Cutting a C₂₄H₁₄ cation with one pentagon, four hexagons and one heptagon into fragments: lower bounds in the Hubbard model

The neutral parent is C₂₄H₁₄, with the SMILES C1=CC=C2C=C3C=CC4=C5C=CC=CC5=C5C=CC(=CC2=C1)C3=C54. Its 24 carbons, numbered in that order, have one π orbital each, and the 29 bonds are 1–2–…–22, 23–24, 1–22, 4–21, 6–23, 9–24, 10–15, 16–24 and 19–23. The Hamiltonian is H = −t Σ hᵢⱼ + U Σ nᵢ↑nᵢ↓, where hᵢⱼ = Σσ (c†ᵢσ cⱼσ + h.c.) hops along a bond. Here t = 1 and U = 6, so energies are in units of t.

We bound E₀, the lowest energy of this finite lattice model with 23 π electrons, using interacting pieces of at most seven atoms.

Bounds are rounded outwards (lower ones down, upper ones up, after a tiny safety margin that can shift even round values). Gaps and percentages come from the printed numbers.

From above, the best determinant found gives −10.007 and a matrix-product state of bond dimension 300 gives E₀ ≤ −13.333, with a hopping energy of −22.5. For a lower bound, put xᵢ = nᵢ − 1 and qᵢ = xᵢ²/2. Since Σxᵢ = −1, the on-site terms equal 6Σqᵢ − 3, and any multiple μ(Σxᵢ + 1) can be subtracted. If H is cut into pieces, E₀ is at least the sum of their lowest eigenvalues, each taken over all electron numbers N and spins S (Anderson's bound).

Start with the bonds. Each term is shared equally among those of the 29 pieces that contain it. Here μ = −3. Like pieces share a row.

piece | how many | N, S | energy ≥
−h₁₂ + 3(q₁ + q₂) + (3/2)(x₁ + x₂) | 8 | 1, 1/2 or 2, 0 | −1.0001
−h₃₄ + 3q₃ + 2q₄ + (3/2)x₃ + x₄ | 12 | 2, 0 | −1.1249
−h₄,₂₁ + 2(q₄ + q₂₁) + x₄ + x₂₁ | 9 | 2, 0 | −1.2361

So E₀ ≥ −8×1.0001 − 12×1.1249 − 9×1.2361 = −32.6245. The pieces' ground states disagree: ⟨q₄⟩ is 0.122 in {3, 4} but 0.138 in {4, 21} (the symmetry-averaged trial state has 0.106). Moving a little of a term to the piece where it contributes the higher energy raises the sum.

The next table tunes the shares, then adds a free-electron piece that spans the whole graph (its minimum is −Σ|one-electron levels|), and then lets overlapping pieces trade terms Sᵢ·Sⱼ, xᵢxⱼ and longer hops that cancel in the sum. Each entry has its own tuned μ.

pieces | how many | atoms in each | equal | tuned | free piece | trades | gap/hopping energy | seconds
bonds | 29 | 2 | −32.63 | −32.49 | −26.68 | −26.68 | 59% | 4.9
stars (an atom and its neighbours) | 24 | 3–4 | −19.62 | −17.47 | −17.47 | −17.38 | 18% | 7.3
connected triples | 44 | 3 | −22.05 | −20.43 | −20.32 | −20.07 | 30% | 10
pentagons, hexagons and heptagons | 6 | 5–7 | −17.36 | −16.91 | −16.91 | −16.88 | 16% | 94
connected sets of four | 78 | 4 | −21.49 | −16.96 | −16.96 | −16.59 | 14% | 110
bonds with all their neighbours | 29 | 4–6 | −19.00 | −16.22 | −16.22 | −15.81 | 11% | 120

For the bonds with all their neighbours, the three steps remove 49%, 0% and 7% of the equal shares' gap. The connected sets of four end above the pentagons, hexagons and heptagons, although the latter have up to seven atoms.

Here is a whole certificate on the pentagons, hexagons and heptagons, with the shares from the column “tuned” rounded. Here μ = −1.6, which leaves a constant of −1.4. Copies are images under the twofold symmetry of H. A piece's slack is its mean in the symmetry-averaged trial state less its bound.

piece | copies | N, S | energy ≥ | slack
−(h₁₂ + h₁,₂₂ + h₂₃ + h₃₄ + h₂₁,₂₂) − 0.5h₄,₂₁ + 6(q₁ + q₂ + q₃ + q₂₂) + 2.8(q₄ + q₂₁) + 1.6(x₁ + x₂ + x₃ + x₂₂) + 1.2(x₄ + x₂₁) | 1 | 5, 1/2 | −2.820 | 0.418
−(h₄₅ + h₅₆ + h₁₉,₂₀ + h₂₀,₂₁) − 0.5h₄,₂₁ − 0.4(h₆,₂₃ + h₁₉,₂₃) + 3.2(q₄ + q₂₁) + 6(q₅ + q₂₀) + 2.8(q₆ + q₁₉) + 1.4q₂₃ + 0.4(x₄ + x₆ + x₁₉ + x₂₁) + 1.6(x₅ + x₂₀) | 1 | 7, 1/2 | −2.816 | 0.668
−(h₆₇ + h₇₈ + h₈₉) − 0.6h₆,₂₃ − 0.5(h₉,₂₄ + h₂₃,₂₄) + 3.2q₆ + 6(q₇ + q₈) + 2.5q₉ + 2.3q₂₃ + 2.8q₂₄ + 1.2x₆ + 1.6(x₇ + x₈) + 0.9x₉ + 0.8x₂₃ + 0.7x₂₄ | 2 | 6, 0 | −2.474 | 0.557
−(h₉,₁₀ + h₁₅,₁₆) − 0.5(h₉,₂₄ + h₁₆,₂₄) − 0.7h₁₀,₁₅ + 3.5(q₉ + q₁₆) + 3.7(q₁₀ + q₁₅) + 0.4q₂₄ + 0.7(x₉ + x₁₆) + 0.6(x₁₀ + x₁₅) + 0.2x₂₄ | 1 | 5, 1/2 | −2.203 | 1.088
−(h₁₀,₁₁ + h₁₁,₁₂ + h₁₂,₁₃ + h₁₃,₁₄ + h₁₄,₁₅) − 0.3h₁₀,₁₅ + 2.3(q₁₀ + q₁₅) + 6(q₁₁ + q₁₂ + q₁₃ + q₁₄) + x₁₀ + x₁₅ + 1.6(x₁₁ + x₁₂ + x₁₃ + x₁₄) | 1 | 5, 1/2 | −2.784 | 0.351

So E₀ ≥ −1.4 − 2.820 − 2.816 − 2×2.474 − 2.203 − 2.784 = −16.971. The slacks of all copies add up to 3.639, which is this certificate's gap up to rounding, and 31% of that lies in the piece on {6, 7, 8, 9, 23, 24} and its image. The best entry in the table of all the cuts gives −15.81 ≤ E₀ ≤ −13.333.